Temple's inequality for Rydberg atoms with blockade on two triangles that share a side

The bonds ⟨ij⟩ are 1–2, 1–3, 2–3, 2–4, 3–4. Each atom is 0 or 1 (excited, at energy δ), and bonded atoms are never both excited. Each allowed flip has amplitude −g. Enclose the lowest eigenvalue E₀ for
  (a) g = 2 on sites 1, 4 and 1 elsewhere; δ = 4 on sites 1, 4 and 1 elsewhere
  (b) g = 2 on sites 1, 4 and 1 elsewhere; δ = −1
  (c) g = 2; δ = 1

Bounds on energies and overlaps are rounded outwards (lower ones down, upper ones up). Percentages come from the rounded numbers as printed.

(a) No off-diagonal element is positive, so by Perron–Frobenius some ground state is nonnegative and has every symmetry. Up to the site permutations (1 4) and (2 3), the amplitudes (with their weights) are ψ₁ on 0000 (1), ψ₂ on 1000 (2), ψ₃ on 0100 (2), ψ₄ on 1001 (1). The weight w counts the configurations that share an amplitude. H is symmetric for the squared norm Σ wψ², and ⟨H⟩ = Σ wψ(Hψ)/Σ wψ². On the amplitudes, H acts as
  (Hψ)₁ = −4ψ₂ − 2ψ₃
  (Hψ)₂ = −2ψ₁ + 4ψ₂ − 2ψ₄
  (Hψ)₃ = −ψ₁ + ψ₃
  (Hψ)₄ = −4ψ₂ + 8ψ₄

Delete row and column 1. What is left maps (1, 1, 1) to (2, 1, 4), so none of its levels is below the smallest entry-by-entry ratio of the second vector to the first (Barta). By interlacing, the second level of these equations is at least β = 1. Then ⟨(H − E₀)(H − β)⟩ ≥ 0 gives E₀ ≥ ⟨H⟩ − σ²/(β − ⟨H⟩), for a state of variance σ² with ⟨H⟩ < β (Temple), while E₀ ≤ ⟨H⟩.

ψ = (3, 1, 1, 0) has Hψ = (−6, −2, −2, −4), and
  ⟨ψ|ψ⟩ = 9 + 2 + 2 = 13
  ⟨ψ|Hψ⟩ = −18 − 4 − 4 = −26
  ⟨Hψ|Hψ⟩ = 36 + 8 + 8 + 16 = 68
So ⟨H⟩ = −26/13 = −2 and σ² = 68/13 − (26/13)² ≈ 1.2308. In terms of the three sums, Temple's bound is (β⟨ψ|Hψ⟩ − ⟨Hψ|Hψ⟩)/(β⟨ψ|ψ⟩ − ⟨ψ|Hψ⟩), so E₀ ≥ [−26 − 68]/[13 + 26] = −94/39 ≥ −2.4103.

ψ = (13, 5, 4, 2) has Hψ = (−28, −10, −9, −4), and
  ⟨ψ|ψ⟩ = 169 + 50 + 32 + 4 = 255
  ⟨ψ|Hψ⟩ = −364 − 100 − 72 − 8 = −544
  ⟨Hψ|Hψ⟩ = 784 + 200 + 162 + 16 = 1162
So ⟨H⟩ = −544/255 = −32/15 ≤ −2.1333 and σ² = 1162/255 − (544/255)² ≈ 0.0058. Then E₀ ≥ [−544 − 1162]/[255 + 544] = −1706/799 ≥ −2.1352. This state's squared overlap with the ground state is at least (β − ⟨H⟩)/(β − E₀) (Eckart), and so by the lower bound at least 0.999.

Hence −2.1352 ≤ E₀ ≤ −2.1333, a gap of 0.089% of the trial energy's depth below the best unsymmetrized configuration (at 0). Numerically (uncertified) E₀ ≈ −2.13467, so the upper bound has 72% of the slack.

(b) Now
  (Hψ)₁ = −4ψ₂ − 2ψ₃
  (Hψ)₂ = −2ψ₁ − ψ₂ − 2ψ₄
  (Hψ)₃ = −ψ₁ − ψ₃
  (Hψ)₄ = −4ψ₂ − 2ψ₄

Delete row and column 2. What is left maps (1, 1, 1) to (−2, −2, −2), so β = −2.

ψ = (3, 3, 1, 4) has Hψ = (−14, −17, −4, −20), and
  ⟨ψ|ψ⟩ = 9 + 18 + 2 + 16 = 45
  ⟨ψ|Hψ⟩ = −42 − 102 − 8 − 80 = −232
  ⟨Hψ|Hψ⟩ = 196 + 578 + 32 + 400 = 1206
So ⟨H⟩ = −232/45 ≤ −5.1555 and σ² = 1206/45 − (232/45)² ≈ 0.2202. Then E₀ ≥ [−2·(−232) − 1206]/[−2·45 + 232] = −371/71 ≥ −5.2254.

ψ = (9, 11, 2, 14) has Hψ = (−48, −57, −11, −72), and
  ⟨ψ|ψ⟩ = 81 + 242 + 8 + 196 = 527
  ⟨ψ|Hψ⟩ = −432 − 1254 − 44 − 1008 = −2738
  ⟨Hψ|Hψ⟩ = 2304 + 6498 + 242 + 5184 = 14228
So ⟨H⟩ = −2738/527 ≤ −5.1954 and σ² = 14228/527 − (2738/527)² ≈ 0.0054. Then E₀ ≥ [−2·(−2738) − 14228]/[−2·527 + 2738] = −2188/421 ≥ −5.1972. This state's squared overlap with the ground state is at least 0.999.

Hence −5.1972 ≤ E₀ ≤ −5.1954, a gap of 0.056% of the trial energy's depth below the best unsymmetrized configuration (at −2). Numerically E₀ ≈ −5.19704, so the upper bound has 91% of the slack.

(c) Now
  (Hψ)₁ = −4ψ₂ − 4ψ₃
  (Hψ)₂ = −2ψ₁ + ψ₂ − 2ψ₄
  (Hψ)₃ = −2ψ₁ + ψ₃
  (Hψ)₄ = −4ψ₂ + 2ψ₄

Delete row and column 1. What is left maps (4, 1, 5) to (−6, 1, −6), so β = −3/2.

ψ = (3, 2, 1, 1) has Hψ = (−12, −6, −5, −6), and
  ⟨ψ|ψ⟩ = 9 + 8 + 2 + 1 = 20
  ⟨ψ|Hψ⟩ = −36 − 24 − 10 − 6 = −76
  ⟨Hψ|Hψ⟩ = 144 + 72 + 50 + 36 = 302
So ⟨H⟩ = −76/20 = −19/5 = −3.8 and σ² = 302/20 − (76/20)² = 0.66. Then E₀ ≥ [−(3/2)·(−76) − 302]/[−(3/2)·20 + 76] = −94/23 ≥ −4.0870.

ψ = (12, 7, 5, 5) has Hψ = (−48, −27, −19, −18), and
  ⟨ψ|ψ⟩ = 144 + 98 + 50 + 25 = 317
  ⟨ψ|Hψ⟩ = −576 − 378 − 190 − 90 = −1234
  ⟨Hψ|Hψ⟩ = 2304 + 1458 + 722 + 324 = 4808
So ⟨H⟩ = −1234/317 ≤ −3.8927 and σ² = 4808/317 − (1234/317)² ≈ 0.0137. Then E₀ ≥ [−(3/2)·(−1234) − 4808]/[−(3/2)·317 + 1234] = −5914/1517 ≥ −3.8985. This state's squared overlap with the ground state is at least 0.997.

Hence −3.8985 ≤ E₀ ≤ −3.8927, a gap of 0.15% of the trial energy's depth below the best unsymmetrized configuration (at 0). Numerically E₀ ≈ −3.89525, so the lower bound has 56% of the slack.